Anharmonic zero-point energy of the nitrate ion

In dimensionless normal coordinates q ∈ ℝ⁶, without rotational and Coriolis terms, model the nitrate ion (SMILES O=[N+]([O-])[O-]) by H = Σωᵢ(pᵢ² + qᵢ²)/2 + V₃ + V₄ + 0.05Σqᵢ⁶, with pᵢ = −i∂ᵢ. In cm⁻¹, ω₁ = 1373 (N–O stretch), ω₂ = 1373 (N–O stretch), ω₃ = 1068 (N–O stretch), ω₄ = 846 (bend), ω₅ = 710 (bend) and ω₆ = 710 (bend), and

V₃ = −48q₁³ − 144(q₁²q₃ + q₂²q₃) + 30q₁²q₅ + 145q₁q₂² − 59q₁q₂q₆ + 78(q₁q₃q₅ + q₂q₃q₆) − 30(q₂²q₅ + q₃q₅² + q₃q₆²) − 34q₃³ − 8.2q₅³ + 25q₅q₆²,
V₄ = 5.8(q₁⁴ + q₂⁴) + 11q₁³q₃ + 12(q₁²q₂² + q₁²q₃² + q₂²q₃²) − 10(q₁²q₄² + q₂²q₄²) + 1.1(q₁²q₅² + q₂²q₆²) − 5.1(q₁²q₆² + q₂²q₅²) − 32q₁q₂²q₃ + 1.4q₃⁴ − 3.4q₃²q₄² + 1.2(q₃²q₅² + q₃²q₆²) − 0.11q₄⁴ − 0.66(q₄²q₅² + q₄²q₆²).

These are the leading terms, rounded, of a fit to B3LYP/def2-TZVPPD gradients (dropping the other terms can break the symmetry), and the sextic wall is added by hand. Bound the lowest eigenvalue E. All claims are about this model, not about experiment.

Bounds, including any figure marked "at least", are rounded outwards (lower ones down, upper ones up), and the threshold for t is rounded up. Widths and percentages come from the printed numbers.

The wall is needed. Without it, the potential along q = t(0, 0, 0, 1, 0, 0) is 423t² − 0.11t⁴, negative beyond t = 62.1, so a wave packet moved out there has arbitrarily low energy.

The harmonic ground state has energy 3040, plus ¾(11.6 + 1.4 − 0.11) + ¼(36 − 20 + 2.2 − 10.2 − 3.4 + 2.4 − 1.32) = 11.0875 from V₄ and 0.5625 from the wall. So E ≤ 3051.65. At second order, V₃'s mean slopes lower this by 0.5²/2746 + 225²/2136 + 0.2²/1420 = 23.70, and its three-quantum states by 5.70 (1.36 from q₁²q₃). The result, 3022.25, is no bound.

For polynomials Wᵢ(q), ‖(∂ᵢ + Wᵢ)ψ‖² ≥ 0 says that pᵢ² ≥ ∂ᵢWᵢ − Wᵢ². So E ≥ L if the potential plus Σωᵢ(∂ᵢWᵢ − Wᵢ²)/2 − L is a sum of squares. A semidefinite program finds W and Gram matrices of sizes 36, 26, 14 and 8, which are then made exact and checked. The slack is the distance from L to the best upper bound, 3022.64, relative to the 29.0 by which the harmonic state lies above that.

terms in Wᵢ | coefficients | L | slack | time
linear | 17 | 1712.8 | 4520% | 600 ms
linear, and qᵢ², qᵢ³ | 26 | 2569.1 | 1560% | 600 ms
any quadratic (without qᵢ³) | 62 | 2757.7 | 914% | 600 ms
cubic in qᵢ and one other mode | 102 | 2945.6 | 266% | 800 ms
any cubic | 174 | 3018.9 | 13% | 1.5 s

Ritz's method gives E ≤ 3028.33 with up to 2 quanta (28 states), 3022.69 with up to 4 quanta (210 states), 3022.65 with up to 6 quanta (924 states) and 3022.64 with up to 10 quanta (8008 states).

The last certificate's largest terms are

W₁ ≈ 0.998q₁ − 0.073q₁q₃ − 0.034q₁² + 0.022q₂²
W₂ ≈ q₂ + 0.082q₁q₂ − 0.078q₂q₃ + 0.008q₆
W₃ ≈ 0.997q₃ − 0.146 − 0.039q₁² − 0.033q₂²
W₄ ≈ 0.994q₄ − 0.007q₁²q₄ − 0.007q₂²q₄ − 0.003q₃²q₄
W₅ ≈ 0.994q₅ + 0.086q₁q₃ − 0.034q₂² − 0.026q₃q₅
W₆ ≈ 0.995q₆ + 0.09q₂q₃ − 0.079q₁q₂ − 0.026q₃q₆

To first order, −144q₁²q₃ calls for 2·(−144)/3814 = −0.076 as the coefficient of q₁q₃ in W₁; the optimum has −0.073. The dual program is a relaxation: it minimizes the energy over moments of q that obey just these inequalities. The next table gives the fall in L when one Wᵢ alone is kept linear, and uncertified moments for linear W / cubic W / the best Ritz state.

mode | loss | ⟨q⟩ | ⟨q²⟩ | ⟨q⁴⟩
1 (1373) | 78 | −0.003 / −0.0005 / −0.001 | 0.814 / 0.510 / 0.508 | 39.05 / 0.60 / 0.78
2 (1373) | 87 | 0 | 0.905 / 0.509 / 0.508 | 38.95 / 0.60 / 0.78
3 (1068) | 57 | 0.116 / 0.212 / 0.211 | 1.011 / 0.554 / 0.552 | 44.19 / 0.83 / 0.92
4 (846) | 39 | 0 | 1.443 / 0.508 / 0.508 | 87.37 / 0.78 / 0.77
5 (710) | 13 | −0.022 / −0.0003 / −0.0002 | 0.968 / 0.507 / 0.507 | 43.77 / 0.77 / 0.77
6 (710) | 2.8 | 0 | 0.960 / 0.506 / 0.507 | 45.90 / 0.77 / 0.77

Of the first row's slack, the second row (one-mode terms) removes 65%, and the fourth (those and pairs of modes) 94%. For this model of the nitrate ion, 3018.9 ≤ E ≤ 3022.64, a width of 0.12% of E. The harmonic value 3040 is too high by at least 17, and the second-order one is not excluded. With the wall raised from 0.05, the same methods give [3021.3, 3023.9] (width 2.6) at 0.15 and [3024.8, 3028.2] (width 3.4) at 0.5.

Gaps and ratios use the printed bounds unless stated. Intermediate decimals and uncertified values are each rounded from full precision. The final lower bound is the row 'any cubic', and needs its whole certificate, not just the terms printed.